Ground state of 17 particles with the inverse-cube repulsion 1/r³ in a 3D harmonic trap

17 identical classical particles move in 3 dimensions, each with the energy U = ρ²/2 at distance ρ from the centre. Each of the 136 pairs adds v = 1/r³, with r the straight-line distance. Enclose the lowest energy E₀ over all configurations.

Bounds, including the cost of any other n, are rounded outwards (lower ones down, upper ones up). Gaps come from the printed bounds.

The tangent in r² at r = 2.2 gives v ≥ 0.23478 − 0.029106r² (rounded outwards). As Σ_pairs r² ≤ 17 Σρ², each particle is left with U − 0.494802ρ² ≥ 0, and E₀ ≥ 31.93.

The best of 600 numerical descents (point group Td), with its particles grouped by ρ, and with distances and energies from the unrounded positions:
particles | ρ | nearest r | ΣU | Σv within
1 | 0 | 1.691 | 0 | 0
16 | 1.69 to 1.77 | 1.47 to 1.69 | 24.6002 | 13.4231
Pairs between rows add 2.9770. The total, verified and rounded up, gives E₀ ≤ 41.01.

Let K(x, x′) = Σ_m K_m(ρ, ρ′) P_m(cos γ), with Legendre polynomials of the angle γ at the centre. If each K_m is a positive semidefinite form in a few functions of ρ, then Σ_ij K, with i = j included, is a sum of squares. Subtracting it and sharing the one-body terms among the pairs gives E₀ ≥ 136 min [v − 2K(x, x′) + W(x) + W(x′)] with W = [U − K(x, x)]/16. With functions adapted to the trial configuration above, a semidefinite program picks K at sampled positions, and the minimum is then bounded rigorously on small cells, and far out by the growth of U. Its dual, the relaxed optimum, is a pair distribution that no configuration need have. The table gives its (uncertified) particle count and mean ρ in zones cut midway between the rows above. Gaps are relative to 17a|v′(a)| = 16.1, with a = 1.47 the median nearest distance.
functions for m = 0, 1, … | relaxed optimum | lower bound | gap | seconds
3 1 1 | 1.11 at 0.25, 15.89 at 1.55 | 34.58 | 40% | 4.1
4 2 1 1 1 | 0.14 at 0.59, 16.86 at 1.57 | 38.17 | 18% | 5.4
4 3 2 2 1 1 1 | 1.08 at 0.1, 15.92 at 1.74 | 40.58 | 2.7% | 5.3
5 4 3 3 2 2 1 1 | 1.01 at 0.01, 15.99 at 1.75 | 40.81 | 1.2% | 5.5
6 4 4 3 3 2 2 2 1 1 1 0 1 | 1 at ≈0, 16 at 1.75 | 40.86 | 0.93% | 7.1

A harmonic costs nothing on a thin shell where its own sum vanishes. On the trial's largest row, the unrounded angles give Σ_ij P_m(cos γ) = 0, 0, 0.4, 0.1, 0, 9.53, 72.42, 15.33, 1.37, 0.87, 1.31, 38.53 for m = 1 to 12. Of the best kernel's gap of 0.15 (with shares from unrounded values), 30% is the trial's Σ_ij K, led by m = 3 (23%), m = 9 (4%) and m = 4 (3%). Passing from sampled positions to whole cells loses 4%, and the rest is pairs above the minimum.

The number n of particles with ρ < 0.875 is 1 in the trial and 1 in the best kernel's relaxed optimum. Once n is fixed, pairs with two, one or no particles there can have separate minima. For n = 1 a new kernel gives 16 × 0.30186 + 120 × 0.30029 ≥ 40.86. One more kernel is made for n = 0 and one for n = 2 to 17 together (21 s in all), and each n takes the best bound from any kernel, the earlier ones included:
n | E, at least
0 | 41.31
1 | 40.86
2 | 41.07
3 | 41.32
4 to 17 | 41.56
Every ground state thus has n = 1, and any other n costs at least 0.06 more. In all, 40.86 ≤ E₀ ≤ 41.01, a gap of 0.93% against the tangent's 56%.